Spin conditions in density-matrix bounds: CaGe, (4e, 6o)

The bond length is set to 2.82 Å. H is the Coulomb Hamiltonian of 4 electrons in the 6 natural orbitals of a CASSCF/cc-pVDZ solution, averaged equally over ³A₂ and ¹A₂, with 24 inner orbitals (13 a₁, 1 a₂, 5 b₁, 5 b₂) kept full. This finite model is defined by its integrals in double precision, and its lower bounds say nothing about the continuum.

Orbitals (C2v labels; main atomic weights):
1 (a₁): σ; Ca 4s 49%, Ge 4p 40%
2 (b₁), 3 (b₂): Ge 4pπ
4 (a₁): σ*; Ge 4p 52%, Ca 4s 33%
5 (b₁), 6 (b₂): π*; Ca 4p 59%, Ge 4p 10%, non-valence 31%

The determinant Φ with occupations |211000⟩ and unpaired spins up lies at −2752.0422 hartree. E is H's lowest triplet eigenvalue, in millihartree (mEh) from there, and −E will be called the correlation energy. How much does each way of imposing the spin tighten the lower bound, and can the bounds order the triplet and the singlet of this H?

Energy bounds are rounded outwards (lower ones down, upper ones up). The gaps and percentages that follow come from the printed numbers.

⟨H⟩ is linear in the one- and two-electron density matrices (the moments), so its minimum under conditions that every state obeys is a lower bound, here certified in interval arithmetic. The minimizing moments are called the optimum. With annihilators a, occupations n = a†a and their total N, ⟨B†B⟩ ≥ 0 for any linear combination B of monomials aa (D), a†a† (Q) or a†a (G). For aaa (T1) or a†aa (T2), the three-electron terms cancel in ⟨B†B + BB†⟩ ≥ 0. T2′ is ⟨B†B + CC†⟩ ≥ 0, where C is of type a†aa and B adds single annihilators to it.

Full CI (28 ³A₂ functions) gives a state Ψ with the leading weights |211000⟩ 0.754, |011200⟩ 0.120, |111100⟩ 0.107, |101110⟩ 0.0054, |110101⟩ 0.0054, |200011⟩ 0.0023 and occupations 1.631, 0.990, 0.990, 0.361, 0.014, 0.014. Ψ proves E ≤ −49.805 and is numerically exact, so a lower bound's gap to that is its own slack. The lowest singlet (¹A₁, led by |220000⟩ 0.424, |202000⟩ 0.424) is at most −13.699 and the lowest quintet (⁵A₂, led by |111100⟩ 0.994, |100111⟩ 0.0052) is at most −32.5.

With only ⟨X(N − 4)⟩ = 0, for X = 1 or a†a, every spin is admitted. ⟨X(S_z − 1)⟩ = 0 admits every S ≥ 1. ⟨S²⟩ = 2 on spin-averaged moments admits mixtures, such as 2/3 singlet and 1/3 quintet (2/3×0 + 1/3×6 = 2). Those trial states give 2/3×(−13.699) + 1/3×(−32.5) ≈ −20.0, which is above E, so this mixture does no harm. One can also fix ⟨S²⟩ together with any S_z of the triplet. In the top component, S_z = 1, which is Ψ's and has 3 ↑ and 1 ↓ electrons, ⟨S₋S₊⟩ = 2 − 1×2 = 0, so ⟨XS₊⟩ = 0 as well.

Lower bounds on E, with gaps over the correlation energy:
imposed | moments | DQG | DQG+T1 | DQG+T1+T2′ | seconds | ⟨S²⟩ at DQG
no spin | 120 | −55.52 (11%) | −54.62 (9.7%) | −50.338 (1.1%) | 0.1/0.2/0.6 | 1.91
S², averaged | 120 | −55.48 (11%) | −54.20 (8.8%) | −50.331 (1.1%) | 0.1/0.2/0.4 | 2.00
S_z = 1 alone | 276 | −50.922 (2.2%) | −50.391 (1.2%) | −49.825 (0.040%) | 0.2/0.3/1.6 | 2.03
S², S_z = 0 | 276 | −54.72 (9.9%) | −53.55 (7.5%) | −50.196 (0.79%) | 0.2/0.3/1.3 | 2.00
S², S_z = 1, S₊ | 276 | −50.801 (2.0%) | −50.333 (1.1%) | −49.815 (0.020%) | 0.2/0.3/1.9 | 2.00

The top component closes 82% of the averaged DQG gap.

With S_z = 1 alone, the DQG optimum breaks ⟨XS₊⟩ = 0 for X = a†₂↓a₂↑.
term of XS₊ | Ψ | that optimum
a†₁↑a†₂↓a₂↑a₁↓ | −0.024 | −0.021
n₂↓ − n₂↑n₂↓ | 0.027 | 0.031
a†₂↓a†₃↑a₃↓a₂↑ | 0.027 | 0.029
a†₂↓a†₄↑a₄↓a₂↑ | −0.029 | −0.025
a†₂↓a†₅↑a₅↓a₂↑ | 0.000 | 0.000
a†₂↓a†₆↑a₆↓a₂↑ | 0.000 | 0.000
sum | 0.001 (0 before rounding) | 0.014

Even in the top component, the DQG optimum violates T1, for example on orbitals 1 [σ], 2 [Ge 4pπ] and 5 [π*]. For B = a₅↑a₂↑a₁↑ (braces are anticommutators), {B†, B} = n₁↑n₂↑n₅↑ + (1−n₁↑)(1−n₂↑)(1−n₅↑) = 1 − n₁↑ − n₂↑ − n₅↑ + n₁↑n₂↑ + n₁↑n₅↑ + n₂↑n₅↑ has the rounded mean 0.0000 in Ψ, but −0.0013 in that optimum. Alone, this inequality gives E ≥ −50.793, closing 0.8% of the gap.

There too, the DQG optimum violates T2, for example on orbitals 1 [σ], 2 [Ge 4pπ] and 5 [π*]. Take B₁ = a†₅↓a₂↑a₁↑ and B₂ = a†₁↓a₅↑a₂↑.
rounded mean of | Ψ | DQG
{B₁†, B₁} = n₁↑n₂↑(1−n₅↓) + (1−n₁↑)(1−n₂↑)n₅↓ = n₅↓ + n₁↑n₂↑ − n₁↑n₅↓ − n₂↑n₅↓ | 0.8174 | 0.8139
{B₂†, B₂} = (1−n₁↓)n₂↑n₅↑ + n₁↓(1−n₂↑)(1−n₅↑) | 0.0020 | 0.0005
{B₁†, B₂} = [n₂↑ + (1−n₂↑)]a†₁↑a†₁↓a₅↓a₅↑ = a†₁↑a†₁↓a₅↓a₅↑ | −0.0387 | −0.0385
In the last column the cross term's size exceeds the Cauchy–Schwarz limit √(0.8139×0.0005) = 0.0202. For B = B₁ + 14B₂, ⟨B†B + BB†⟩ = 0.8139 + 196×0.0005 − 28×0.0385 = −0.1661, against 0.1258 in Ψ. Alone, this 2×2 block gives E ≥ −50.786, closing 1.5% of the gap.

With averaged moments, the DQG optimum violates T1, for example on orbitals 1 [σ], 2 [Ge 4pπ] and 4 [σ*]. Take B₁ = a₂↑a₁↓a₁↑ and B₂ = a₄↑a₂↓a₁↑.
rounded mean of | averaged Ψ | DQG
{B₁†, B₁} = n₁↑n₁↓n₂↑ + (1−n₁↑)(1−n₁↓)(1−n₂↑) = 1 − n₁↑ − n₁↓ − n₂↑ + n₁↑n₁↓ + n₁↑n₂↑ + n₁↓n₂↑ | 0.440 | 0.489
{B₂†, B₂} = n₁↑n₂↓n₄↑ + (1−n₁↑)(1−n₂↓)(1−n₄↑) | 0.056 | 0.015
{B₁†, B₂} = [n₁↑ + (1−n₁↑)]a†₁↓a†₂↑a₄↑a₂↓ = a†₁↓a†₂↑a₄↑a₂↓ | −0.132 | −0.117
In the last column the cross term's size exceeds the Cauchy–Schwarz limit √(0.489×0.015) = 0.086. For B = B₁ + 3B₂, ⟨B†B + BB†⟩ = 0.489 + 9×0.015 − 6×0.117 = −0.078, against 0.152 in the averaged Ψ.

The singlet is bounded with averaged moments and ⟨S²⟩ = 0. With the top component's bounds and the two trial energies, that encloses its height above the triplet.
conditions | singlet ≥ | at least | at most
DQG | −19.12 | −19.12 − (−49.805) = 30.685 | −13.699 − (−50.801) = 37.102
DQG+T1 | −18.55 | −18.55 − (−49.805) = 31.255 | −13.699 − (−50.333) = 36.634
DQG+T1+T2′ | −14.477 | −14.477 − (−49.805) = 35.328 | −13.699 − (−49.815) = 36.116
DQG proves that the triplet is the lower of the two in these orbitals, and the last rung pins the splitting to a width of 0.788, or 2.2% of the trial energies' difference.